A Schur complement for the Ising model in a tilted field on two triangles that share a side

The bonds ⟨ij⟩ are 1–2, 1–3, 2–3, 2–4, 3–4. With Pauli matrices, H = Σ J ZᵢZⱼ − Σ h Xᵢ − Σ b Zᵢ. Enclose the lowest eigenvalue E₀ for
  (a) J = −1; h = 2; b = 1
  (b) J = −3; h = 3; b = 1
  (c) J = −1; h = 4; b = 2

Bounds, including intermediate ones, are rounded outwards (lower ones down, upper ones up). Percentages come from the rounded numbers as printed.

(a) No off-diagonal element is positive, so by Perron–Frobenius some ground state is nonnegative and has every symmetry. Up to the site permutations (1 4) and (2 3), the amplitudes (with their weights) are ψ₁ on ↑↑↑↑ (1), ψ₂ on ↓↑↑↑ (2), ψ₃ on ↑↓↑↑ (2), ψ₄ on ↓↓↑↑ (4), ψ₅ on ↓↑↑↓ (1), ψ₆ on ↑↓↓↑ (1), ψ₇ on ↓↓↓↑ (2), ψ₈ on ↓↓↑↓ (2), ψ₉ on ↓↓↓↓ (1). The weight w counts the configurations that share an amplitude. H is symmetric for the squared norm Σ wψ², and ⟨H⟩ = Σ wψ(Hψ)/Σ wψ². On the amplitudes, H acts as
  (Hψ)₁ = −9ψ₁ − 4ψ₂ − 4ψ₃
  (Hψ)₂ = −2ψ₁ − 3ψ₂ − 4ψ₄ − 2ψ₅
  (Hψ)₃ = −2ψ₁ − ψ₃ − 4ψ₄ − 2ψ₆
  (Hψ)₄ = −2ψ₂ − 2ψ₃ + ψ₄ − 2ψ₇ − 2ψ₈
  (Hψ)₅ = −4ψ₂ + 3ψ₅ − 4ψ₈
  (Hψ)₆ = −4ψ₃ + 3ψ₆ − 4ψ₇
  (Hψ)₇ = −4ψ₄ − 2ψ₆ + ψ₇ − 2ψ₉
  (Hψ)₈ = −4ψ₄ − 2ψ₅ + 3ψ₈ − 2ψ₉
  (Hψ)₉ = −4ψ₇ − 4ψ₈ − ψ₉

Single out ψ₁, which has the lowest diagonal entry. Call its index a, and write Hₐₖ for the coefficient of ψₖ in (Hψ)ₐ. The block Q of the other amplitudes has no positive off-diagonal element. So for any positive vector u, it exceeds the diagonal matrix of the ratios dₖ = (Qu)ₖ/uₖ by a sum of squares. Eliminating those amplitudes then proves H ≥ E, if E is below every dₖ and Σₖ HₐₖHₖₐ/(dₖ − E) ≤ Hₐₐ − E. With u = (1, …, 1) the ratios are −9, −7, −7, −5, −5, −7, −5, −9, and E = −12.7 passes:
  8/(−9 + 12.7) + 8/(−7 + 12.7) ≤ 3.5657 ≤ −9 + 12.7 = 3.7.

With u = (4, 3, 2, 2, 2, 2, 2, 2) the ratios are −6, −5, −10, −9, −7, −7, −5, −9, and E = −11.63 passes:
  8/(−6 + 11.63) + 8/(−5 + 11.63) ≤ 2.6276 ≤ −9 + 11.63 = 2.63.

For an upper bound, ψ = (19, 6, 5, 2, 2, 2, 1, 1, 1) has Hψ = (−215, −68, −55, −24, −22, −18, −13, −11, −9) and ⟨H⟩ = (−4085 − 816 − 550 − 192 − 44 − 36 − 26 − 22 − 9)/(361 + 72 + 50 + 16 + 4 + 4 + 2 + 2 + 1) = −1445/128 ≤ −11.2890. Second-order perturbation theory, Hₐₐ − Σₖ HₐₖHₖₐ/(Hₖₖ − Hₐₐ), gives −9 − 4/3 − 1 ≈ −11.333, within the bounds.

Hence −11.63 ≤ E₀ ≤ −11.2890, a gap of 15% of the trial energy's depth below the best unsymmetrized configuration (at −9). Numerically (uncertified) E₀ ≈ −11.2959, so the lower bound has 98% of the slack.

(b) Now
  (Hψ)₁ = −19ψ₁ − 6ψ₂ − 6ψ₃
  (Hψ)₂ = −3ψ₁ − 5ψ₂ − 6ψ₄ − 3ψ₅
  (Hψ)₃ = −3ψ₁ + ψ₃ − 6ψ₄ − 3ψ₆
  (Hψ)₄ = −3ψ₂ − 3ψ₃ + 3ψ₄ − 3ψ₇ − 3ψ₈
  (Hψ)₅ = −6ψ₂ + 9ψ₅ − 6ψ₈
  (Hψ)₆ = −6ψ₃ + 9ψ₆ − 6ψ₇
  (Hψ)₇ = −6ψ₄ − 3ψ₆ − ψ₇ − 3ψ₉
  (Hψ)₈ = −6ψ₄ − 3ψ₅ + 5ψ₈ − 3ψ₉
  (Hψ)₉ = −6ψ₇ − 6ψ₈ − 11ψ₉

Single out ψ₁. With u = (3, 2, 1, 1, 1, 1, 1, 2) the ratios are −8, −7/2, −18, −15, −9, −16, −10, −17, and E = −21.36 passes:
  18/(−8 + 21.36) + 18/(−7/2 + 21.36) ≤ 2.3552 ≤ −19 + 21.36 = 2.36.

With u = (7, 5, 2, 2, 2, 2, 1, 2) the ratios are −53/7, −13/5, −39/2, −15, −12, −13, −19, −20, and E = −21.28 passes:
  18/(−53/7 + 21.28) + 18/(−13/5 + 21.28) ≤ 2.2767 ≤ −19 + 21.28 = 2.28.

For an upper bound, ψ = (30, 6, 5, 2, 1, 1, 1, 1, 1) has Hψ = (−636, −135, −100, −33, −33, −27, −19, −13, −23) and ⟨H⟩ = (−19080 − 1620 − 1000 − 264 − 33 − 27 − 38 − 26 − 23)/(900 + 72 + 50 + 16 + 1 + 1 + 2 + 2 + 1) ≤ −21.1588. Second-order perturbation theory gives −19 − 9/7 − 9/10 ≈ −21.186, within the bounds.

Hence −21.28 ≤ E₀ ≤ −21.1588, a gap of 5.6% of the trial energy's depth below the best unsymmetrized configuration (at −19). Numerically E₀ ≈ −21.1978, so the lower bound has 68% of the slack.

(c) Now
  (Hψ)₁ = −13ψ₁ − 8ψ₂ − 8ψ₃
  (Hψ)₂ = −4ψ₁ − 5ψ₂ − 8ψ₄ − 4ψ₅
  (Hψ)₃ = −4ψ₁ − 3ψ₃ − 8ψ₄ − 4ψ₆
  (Hψ)₄ = −4ψ₂ − 4ψ₃ + ψ₄ − 4ψ₇ − 4ψ₈
  (Hψ)₅ = −8ψ₂ + 3ψ₅ − 8ψ₈
  (Hψ)₆ = −8ψ₃ + 3ψ₆ − 8ψ₇
  (Hψ)₇ = −8ψ₄ − 4ψ₆ + 3ψ₇ − 4ψ₉
  (Hψ)₈ = −8ψ₄ − 4ψ₅ + 5ψ₈ − 4ψ₉
  (Hψ)₉ = −8ψ₇ − 8ψ₈ + 3ψ₉

Single out ψ₁. With u = (1, …, 1) the ratios are −17, −15, −15, −13, −13, −13, −11, −13, and E = −22.79 passes:
  32/(−17 + 22.79) + 32/(−15 + 22.79) ≤ 9.6347 ≤ −13 + 22.79 = 9.79.

With u = (6, 5, 3, 3, 3, 2, 2, 2) the ratios are −11, −51/5, −19, −55/3, −47/3, −19, −17, −13, and E = −19.9 passes:
  32/(−11 + 19.9) + 32/(−51/5 + 19.9) ≤ 6.8945 ≤ −13 + 19.9 = 6.9.

For an upper bound, ψ = (24, 11, 9, 5, 5, 4, 3, 3, 2) has Hψ = (−472, −211, −179, −99, −97, −84, −55, −53, −42) and ⟨H⟩ = (−11328 − 4642 − 3222 − 1980 − 485 − 336 − 330 − 318 − 84)/(576 + 242 + 162 + 100 + 25 + 16 + 18 + 18 + 4) = −2525/129 ≤ −19.5736. Second-order perturbation theory gives −13 − 4 − 16/5 = −20.2, provably too low.

Hence −19.9 ≤ E₀ ≤ −19.5736, a gap of 5.0% of the trial energy's depth below the best unsymmetrized configuration (at −13). Numerically E₀ ≈ −19.5831, so the lower bound has 97% of the slack.